BHe⁶⁺ at a bond length of 0.5: a short moment bootstrap, with its complete proof

An electron moves around two fixed nuclei on the z axis: A, of charge 5, at z = −0.25, and B, of charge 2, at z = 0.25. The boron nucleus is A, not B. The electron's distances are a from A and b from B. E is the ground-state energy. In atomic units, without the constant Coulomb energy between A and B,
  H = −∇²/2 + V, with V = −5/a − 2/b.
A large variational calculation gives a computed E, which guides the searches but is not used in the proofs. The task is to bound E from both sides without a basis set, by a proof that can be checked by hand.

Use the prolate spheroidal coordinates λ = 2(a + b) and μ = 2(a − b), and let p = λ² − μ², so that λ ≥ 1, −1 ≤ μ ≤ 1 and V = 12μ/p − 28λ/p. The lowest state is unique and has no nodes, so it is a function of λ and μ. With Δ = ∇²,
  |∇λ|² = 16(λ² − 1)/p, |∇μ|² = 16(1 − μ²)/p, ∇λ·∇μ = 0, Δλ = 32λ/p, Δμ = −32μ/p.

Let ψ be the lowest state, ⟨X⟩ the mean of X with weight |ψ|², and g = ∇ ln ψ. For any function f, ⟨f(H − E)⟩ = 0, which after integrating by parts reads
  ⟨f|g|²/2 + f(V − E) − Δf/4⟩ = 0.
For any vector field Y, integrating by parts gives
  ⟨Y·g + div Y/2⟩ = 0,
where div(h∇v) = ∇h·∇v + hΔv. Here Y and ∇f must stay bounded near the charges, have no jumps, and grow at most like a power, so that no boundary term is left. The bootstrap keeps a few of these identities, forgets that they come from a wave function, and allows any probability distribution of the configuration and of g that satisfies them. The bound is the lowest energy of any allowed distribution. An identity that this distribution already satisfies can't improve it alone. One that it violates may not either, if other distributions tie with it. To prove a bound, add the identities with multipliers, so that f and Y become sums. Completing the square in g gives
  ⟨f(V − E) − Δf/4 + div Y/2 − |Y|²/(2f)⟩ ≤ 0, provided that f ≥ 0.
So if the function in these brackets is nowhere negative with E₀ in place of E, then (E − E₀)⟨f⟩ ≥ 0, and E ≥ E₀. “Proved” means that this was verified rigorously for all configurations by Bernstein subdivision. Proved bounds are rounded outwards, the window comes from the printed bounds, and its percentage is rounded up. Limits are for ε → 0⁺, and a vanishing probability can still add to a mean that is large there. The distributions are rounded, so they meet even the kept identities only to within about 3% of their terms.

Each round scans a list of 18 simple identities for single additions, taking each f with its matching Y. It also looks for groups, by adding all the identities up to some degree and, if they gain, dropping the least useful in turn. It sets aside additions that gain too little, are numerically doubtful, or would bring more than 6 new identities or 9 in all. Of the rest it keeps the one with the largest estimate of ln(old gap/new gap)/(n + 1), even if another has a better bound. Here n is the number of identities added, and the gap is to the computed E. Any other additions shown are picked afterwards, and only if their bounds are worse and don't nearly tie. The tests on the distributions also come afterwards, and play no part in the choice.

Start with (1) and (2):
  (1) f = 1: ⟨|g|²⟩/2 + 12⟨μ/p⟩ − 28⟨λ/p⟩ − E = 0.
  (2) Y = ∇λ: ⟨∇λ·g⟩ + 16⟨λ/p⟩ = 0.
With f = 1 and Y = 2.5∇λ, E ≥ −50 is proved.
The allowed distribution with the lowest energy is about this one (computed), which no wave function has:
  probability 1 at λ = 1/ε + 1, μ = 0 (far away, in the midplane), with g = −2.5∇λ
  probability 5ε at λ = 1, μ = ε − 1 (at A), with g = −2.5∇λ

Round 1. Some of the candidate identities, tested on this distribution with E = −50:
  (3) Y = μ∇λ: ⟨μ∇λ·g⟩ + 16⟨λμ/p⟩ = 0.
    Here the left side is 0 − 40.0 ≈ −40.0.
  (4) Y = ∇μ: ⟨∇μ·g⟩ − 16⟨μ/p⟩ = 0.
    Here the left side is 0 + 40.0 ≈ 40.0.
  (5) Y = μ∇μ: ⟨μ∇μ·g⟩ + 8⟨1/p⟩ − 24⟨μ²/p⟩ = 0.
    Here the left side is 0 + 20.0 − 60.0 ≈ −40.0.
Adding identities to those kept so far would give (computed):
  (3): no gain (meaning under about 1% of what is left to gain)
  (4): E ≥ −24
  (5): E ≥ −20
Keep (5). With f = 1 and Y = 1.54∇λ − 1.2μ∇μ, E ≥ −20.2 is proved.
The allowed distribution with the lowest energy is about this one (computed), which no wave function has:
  probability 1 at λ = 1.38, μ = −0.73 (0.16 from A), with g = −1.54∇λ − 0.876∇μ

Round 2. Some of the candidate identities, tested on this distribution with E = −20.2:
  (6) f = μ: ⟨μ|g|²⟩/2 + 8⟨μ/p⟩ − 28⟨λμ/p⟩ + 12⟨μ²/p⟩ − E⟨μ⟩ = 0.
    Here the left side is −10.7 − 4.3 + 20.6 + 4.7 − 14.7 ≈ −4.4.
  (3) as above.
    Here the left side is 11.9 − 11.8 ≈ 0.1.
  (7) f = λ: ⟨λ|g|²⟩/2 − 8⟨λ/p⟩ − 28⟨λ²/p⟩ + 12⟨λμ/p⟩ − E⟨λ⟩ = 0.
    Here the left side is 20.2 − 8.0 − 38.9 − 8.8 + 27.9 ≈ −7.6.
  (8) Y = λ∇λ: ⟨λ∇λ·g⟩ + 24⟨λ²/p⟩ − 8⟨1/p⟩ = 0.
    Here the left side is −22.4 + 33.3 − 5.8 ≈ 5.1.
  (9) Y = λ∇μ: ⟨λ∇μ·g⟩ − 16⟨λμ/p⟩ = 0.
    Here the left side is −6.6 + 11.8 ≈ 5.2.
  (4) as above.
    Here the left side is −4.77 + 8.52 ≈ 3.75.
Adding identities to those kept so far would give (computed):
  (3) and (6): E ≥ −18.5
  (7) and (8): no gain
  (9): E ≥ −18.6
  (4): E ≥ −17.5
Keep (4). With f = 1 and Y = 1.39∇λ + (0.8 − 0.433μ)∇μ, E ≥ −17.48 is proved.
The allowed distribution with the lowest energy is about this one (computed), which no wave function has:
  probability 0.908 at λ = 1.42, μ = −0.7 (0.18 from A), with g = −1.39∇λ − 1.1∇μ
  probability 0.092 at λ = 1.43, μ = 1 (on the axis, 0.11 from B), with g = −1.39∇λ − 0.37∇μ

Round 3. Some of the candidate identities, tested on this distribution with E = −17.48:
  (10) f = λμ: ⟨λμ|g|²⟩/2 + 12⟨λμ²/p⟩ − 28⟨λ²μ/p⟩ − E⟨λμ⟩ = 0.
    Here the left side is −10.2 + 6.5 + 18.5 − 13.5 ≈ 1.3.
  (11) Y = λμ∇λ: ⟨λμ∇λ·g⟩ + 24⟨λ²μ/p⟩ − 8⟨μ/p⟩ = 0.
    Here the left side is 10.4 − 15.8 + 2.6 ≈ −2.8.
  (9) as above.
    Here the left side is −7.58 + 7.45 ≈ −0.13.
  (12) Y = μ²∇μ: ⟨μ²∇μ·g⟩ + 16⟨μ/p⟩ − 32⟨μ³/p⟩ = 0.
    Here the left side is −2.62 − 5.25 + 3.71 ≈ −4.16.
Adding identities to those kept so far would give (computed):
  (10) and (11): no gain
  (9): no gain
  (12): E ≥ −16.90
Keep (12). The optimum is near f = 1 and Y = 1.36∇λ + (0.903 − 0.42μ − 0.153μ²)∇μ.
The search goes on, and adds identities in one more round. A short proof is then sought for each round in turn, from the last back, and this is the latest round that gives one. The best bound proved along the way, by Bernstein subdivision, is E ≥ −16.679, with f = 1 + 0.007λ² − 0.107μ² and Y = (1.29295 + 0.068λ − 0.16μ²)∇λ + (0.929 − 0.5063μ − 0.27μ²)∇μ.

No short proof is found for E₀ = −16.93, so settle for E₀ = −17. Try larger and larger scales for the multipliers, rounding them to whole numbers one at a time and optimizing the rest again. The shortest proof found has f = 28 and Y = 38∇λ + (25 − 12μ − 4μ²)∇μ. Then
  Δf = 0
  div Y = −32(6 − 38λ + 29μ − 18μ² − 8μ³)/p
  |Y|² = 23104(λ² − 1)/p + 16(1 − μ²)(25 − 12μ − 4μ²)²/p
  U = f(V − E₀) − Δf/4 + div Y/2 = −4(8(3 + 4μ − 9μ² − 4μ³) + 44λ − 119p)/p
No term of f is negative, so it remains to show that 2fU ≥ |Y|². Multiply by D = λ² − μ², which is positive:
  2DU = −192 − 352λ − 256μ + 952λ² − 376μ² + 256μ³
  D|Y|² = −13104 − 9600μ + 23104λ² − 10896μ² + 11136μ³ + 1152μ⁴ − 1536μ⁵ − 256μ⁶
  N = D(2fU − |Y|²) = 7728 − 9856λ + 2432μ + 3552λ² + 368μ² − 3968μ³ − 1152μ⁴ + 1536μ⁵ + 256μ⁶
N/(Df²) is lowest near λ = 1.4, μ = −0.5, so try simple squares, including some that are small there, along with factors that can't be negative in any configuration, and choose among them by linear programming:
  N = 141(7 − 5λ)² + 288(1 + 2μ)²(1 − μ²) + 256(1 + 2μ)²(1 − μ)(1 − μ²) + 256(1 + μ)²(1 − μ²)² + 19 + 14λ + 27λ² + 16μ² + 256μ⁴
In the final forms, every term is a product of squares and of factors that are nonnegative in the allowed ranges, so N ≥ 0 everywhere, and E ≥ −17.

For an upper bound, try ψ = P exp(−S), with S = αλ and P a polynomial. With the parameters optimized (computed), a constant polynomial gives −14.112. Add up to three more terms, one at a time, for as long as each closes at least 5% of the gap to the computed E and leaves the working short.
For the first of them, 10 candidates are tried. The best, and a few of those that do clearly worse, would give:
  μ⁴: −14.285
  μ: −15.927
  λ²: −14.114
Keep μ.
The other nine are tried for the next term, and are listed in the same way:
  μ⁴: −16.430
  λ: −15.927
  λ²μ²: −16.260
  μ²: −16.559
Keep μ².
The other eight are tried for the next term, and are listed in the same way:
  λ: −16.559
  λμ: −16.559
  μ³: −16.613
Keep μ³.

Take S = 15λ/11 and P = 26 − 24μ + 18μ² − 7μ³. By the variational principle E ≤ ⟨WP² + |∇P|²/2⟩/⟨P²⟩, where ⟨X⟩ is now the mean of X with weight exp(−2S). Here
  W = V + ΔS/2 − |∇S|²/2 = 4(450 − 187λ + 363μ − 450λ²)/(121p)
  P² = 676 − 1248μ + 1512μ² − 1228μ³ + 660μ⁴ − 252μ⁵ + 49μ⁶
  |∇P|²/2 = 72(64 − 192μ + 192μ² + 24μ³ − 207μ⁴ + 168μ⁵ − 49μ⁶)/p
The volume element is proportional to λ² − μ², with μ from −1 to 1 and λ from 1 to ∞. Every integrand is then a polynomial times exp(−kλ), and the integrals Aₙ of λⁿ exp(−kλ) obey Aₙ = A₀ + nAₙ₋₁/k.
With the exact means, ⟨P²⟩ ≈ 1206.47 and ⟨WP² + |∇P|²/2⟩ ≈ −20042.5, which proves E ≤ −16.612.

Together, −17 ≤ E ≤ −16.612, a window of 0.388. The continuum starts at 0, so the state is bound, and the window is at most 2.4% of its binding energy.